Two-electron density-matrix bounds for ZnBr at 4.6 Å, (9e, 8o)

The bond is stretched from 2.31 to 4.6 Å. H is the Coulomb Hamiltonian of 9 electrons in the 8 natural orbitals of a ²A₁ CASSCF/cc-pVDZ solution, with 28 inner orbitals (14 a₁, 2 a₂, 6 b₁, 6 b₂) kept full. This finite model is defined by its integrals in double precision, and its lower bounds say nothing about the continuum.

Orbitals (C2v labels; outer means beyond the valence shells):
1 (a₁): Br 4sσ
2 (b₁), 3 (b₂): Br 4pπ
4 (a₁): Zn 4sσ
5 (a₁): Br 4pσ
6 (a₁): Zn 4pσ
7 (b₁), 8 (b₂): outer Br dπ

The determinant Φ with occupations |22221000⟩ and unpaired spins up lies at −4350.2112 hartree. E is H's lowest doublet eigenvalue, in millihartree (mEh) from there, and −E will be called the correlation energy. How closely does each positivity condition bound E, and what does it forbid?

Energy bounds are rounded outwards (lower ones down, upper ones up). The gaps and percentages that follow come from the printed numbers, and are rounded down where marked ≥.

⟨H⟩ is linear in the one- and two-electron density matrices (the moments), so its minimum under conditions that every state obeys is a lower bound, here certified in interval arithmetic. The minimizing moments are called the optimum. With annihilators a, occupations n = a†a and their total N, ⟨B†B⟩ ≥ 0 for any linear combination B of monomials aa (D), a†a† (Q) or a†a (G). For aaa (T1) or a†aa (T2), the three-electron terms cancel in ⟨B†B + BB†⟩ ≥ 0. With S_z = S = 1/2, the sum rules are ⟨X(N↑ − 5)⟩ = ⟨X(N↓ − 4)⟩ = ⟨XS₊⟩ = 0 for X = 1 or a†a. They fix 10 ↑↑, 20 ↑↓ and 6 ↓↓ electron pairs, and 3, 12 and 6 hole pairs. The 876 distinct moments fill blocks of these sizes.
operators | A₁ | A₂ | B₁ | B₂
D, Q, ΔS_z = 0 | 24 | 8 | 16 | 16
D, Q, ΔS_z = ±1 | 8 | 4 | 8 | 8
G, ΔS_z = 0 | 48 | 16 | 32 | 32
G, ΔS_z = ±1 | 24 | 8 | 16 | 16
T1, ΔS_z = ±1/2 | 64 | 48 | 56 | 56
T1, ΔS_z = ±3/2 | 12 | 16 | 14 | 14
T2, ΔS_z = ±1/2 | 224 | 144 | 184 | 184
T2, ΔS_z = ±3/2 | 64 | 48 | 56 | 56

H couples Φ by V = 78 mEh to a function with occupations |22201200⟩ that lies Δ = 439 above it, so those two alone reach about Δ/2 − √(V² + Δ²/4) = −13. Full CI (616 ²A₁ functions) gives a state Ψ with the leading weights |22221000⟩ 0.956, |22201200⟩ 0.028, |11222010⟩ 0.0038, |12122001⟩ 0.0038, |21121011⟩ 0.0023, |20221020⟩ 0.0018 and occupations 1.991, 1.990, 1.990, 1.942, 1.008, 0.058, 0.011, 0.011. Another doublet lies only about 6.6 mEh higher, so an optimum may resemble a mixture of states more than Ψ. Ψ proves E ≤ −38.9101 and is numerically exact, so a lower bound's gap to that is its own slack. Among cheaper upper bounds, CISD (79 functions) gives −37.77, CISDT (258 functions) gives −37.79 and CISDTQ (478 functions) gives −38.9016, with excitations counted by orbital occupations.

In the ladder, Pauli caps each spin orbital at one electron. An eigenvalue is the least value of a condition's mean square over B with coefficients of norm 1, and the last column has those below −10⁻⁵ of the next two conditions, at each optimum.
conditions | E ≥ | gap | gap over −E | seconds | eigenvalues
D | −3963 | 3924.0899 | 10085% | 0.2 | Q −3.5, G −16
D+Pauli | −2145 | 2106.0899 | 5413% | 0.2 | Q −1.0, G −5.9
DQ | −184.2 | 145.2899 | 373% | 0.2 | G −1.0, T1 −0.40
DG | −52.49 | 13.5799 | 35% | 0.4 | Q −0.031, T1 −0.029
DQG | −46.76 | 7.8499 | 20% | 0.5 | T1 −0.0055, T2 −0.0067
DQG+T1 | −41.99 | 3.0799 | 7.9% | 0.9 | T2 −0.0028
DQG+T2 | −38.9528 | 0.0427 | 0.11% | 6.7 | –
DQG+T1+T2 | −38.9525 | 0.0424 | 0.11% | 7.7 | –

D alone lets orbital 4 [Zn 4sσ] hold 4.47 electrons, and Pauli closes 46% of the D gap.

The D+Pauli optimum violates Q, for example on orbitals 4 [Zn 4sσ] and 5 [Br 4pσ]. For B = a†₄↑a†₅↑, B†B = (1−n₄↑)(1−n₅↑) = 1 − n₄↑ − n₅↑ + n₄↑n₅↑ has the rounded mean 0.000 in Ψ, but −0.985 in that optimum. In all, Q closes 93% of the D+Pauli gap. Imposing this inequality alone gives E ≥ −2135, or 0.5% of the gain from Q. All of Q on these 2 orbitals gives E ≥ −1953, or 9.8% of that gain.

The DQ optimum violates G, for example on orbitals 4 [Zn 4sσ] and 5 [Br 4pσ]. For B = a†₅↑a₄↓, B†B = n₄↓(1−n₅↑) = n₄↓ − n₄↓n₅↑ has the rounded mean 0.000 in Ψ, but −0.171 in that optimum. In all, G closes 95% of the DQ gap. Imposing this inequality alone gains next to nothing. All of G on these 2 orbitals gains next to nothing.

The DG optimum violates Q, for example on orbitals 2 [Br 4pπ] and 4 [Zn 4sσ]. For B = a†₂↓a†₄↓, B†B = (1−n₂↓)(1−n₄↓) = 1 − n₂↓ − n₄↓ + n₂↓n₄↓ has the rounded mean 0.000 in Ψ, but −0.011 in that optimum. In all, Q closes 42% of the DG gap. Imposing this inequality alone gains next to nothing. All of Q on these 2 orbitals gives E ≥ −52.46, or 0.5% of the gain from Q.

The DQG optimum violates T1, for example on orbitals 4 [Zn 4sσ], 5 [Br 4pσ] and 6 [Zn 4pσ]. For B = a₆↑a₅↓a₄↓ (braces are anticommutators), {B†, B} = n₄↓n₅↓n₆↑ + (1−n₄↓)(1−n₅↓)(1−n₆↑) = 1 − n₄↓ − n₅↓ − n₆↑ + n₄↓n₅↓ + n₄↓n₆↑ + n₅↓n₆↑ has the rounded mean 0.000 in Ψ, but −0.003 in that optimum. In all, T1 closes 61% of the DQG gap. Imposing this inequality alone gains next to nothing. All of T1 on these 3 orbitals gives E ≥ −46.74, or 0.4% of the gain from T1.

The DQG optimum violates T2, for example on orbitals 4 [Zn 4sσ], 6 [Zn 4pσ] and 7 [outer Br dπ]. For B = a†₇↓a₆↑a₄↓, {B†, B} = n₄↓n₆↑(1−n₇↓) + (1−n₄↓)(1−n₆↑)n₇↓ = n₇↓ + n₄↓n₆↑ − n₄↓n₇↓ − n₆↑n₇↓ has the rounded mean 0.000 in Ψ, but −0.003 in that optimum. In all, T2 closes 99.5% of the DQG gap. Imposing this inequality alone gives E ≥ −46.70, or 0.8% of the gain from T2. All of T2 on these 3 orbitals gives E ≥ −46.66, or 1.3% of that gain.

The DQG+T1 optimum violates T2, for example on orbitals 2, 3 [Br 4pπ] and 7, 8 [outer Br dπ]. Take B₁ = a†₈↑a₇↑a₃↓ and B₂ = a†₈↑a₈↓a₂↑.
rounded mean of | Ψ | DQG+T1
{B₁†, B₁} = n₃↓n₇↑(1−n₈↑) + (1−n₃↓)(1−n₇↑)n₈↑ = n₈↑ + n₃↓n₇↑ − n₃↓n₈↑ − n₇↑n₈↑ | 0.0082 | 0.0061
{B₂†, B₂} = n₂↑(1−n₈↑)n₈↓ + (1−n₂↑)n₈↑(1−n₈↓) | 0.0015 | −0.0003
{B₁†, B₂} = [(1−n₈↑) + n₈↑]a†₃↓a†₇↑a₈↓a₂↑ = a†₃↓a†₇↑a₈↓a₂↑ | 0.0028 | 0.0024
The last column's −0.0003 for B₂ is already impossible, and the cross term makes it worse. For B = B₁ − 2B₂, ⟨B†B + BB†⟩ = 0.0061 − 4×0.0003 − 4×0.0024 = −0.0047, against 0.0030 in Ψ. In all, T2 closes 99% of the DQG+T1 gap. Imposing this 2×2 block alone gives E ≥ −41.89, or 3.3% of the gain from T2. All of T2 on these 4 orbitals gives E ≥ −40.799, or 39% of that gain.

The optima's moments, here and above, are uncertified. In this selection, n with no arrow counts both spins.
rounded mean of | Ψ | DQG+T1+T2 | DQG+T1 | DQG | DQ
n₁ | 1.991 | 1.991 | 1.990 | 1.990 | 1.838
n₂, n₃ | 1.990 | 1.989 | 1.851 | 1.794 | 1.772
n₄ | 1.942 | 1.942 | 1.937 | 1.926 | 1.013
n₅ | 1.008 | 1.009 | 1.284 | 1.397 | 1.279
n₆ | 0.058 | 0.058 | 0.064 | 0.071 | 0.990
n₇, n₈ | 0.011 | 0.011 | 0.012 | 0.014 | 0.168
a†₆↑a†₆↓a₄↓a₄↑ | −0.167 | −0.167 | −0.166 | −0.165 | −0.001
a†₇↑a†₇↓a₂↓a₂↑ | −0.043 | −0.043 | −0.041 | −0.046 | −0.093
a†₇↑a†₇↓a₁↓a₁↑ | −0.017 | −0.017 | −0.027 | −0.026 | −0.037

So −38.9525 ≤ E ≤ −38.9101. CISD provably holds at least 37.77/46.76 ≥ 80.7% of the correlation energy by DQG, and 37.77/38.9525 ≥ 96.9% by DQG+T1+T2.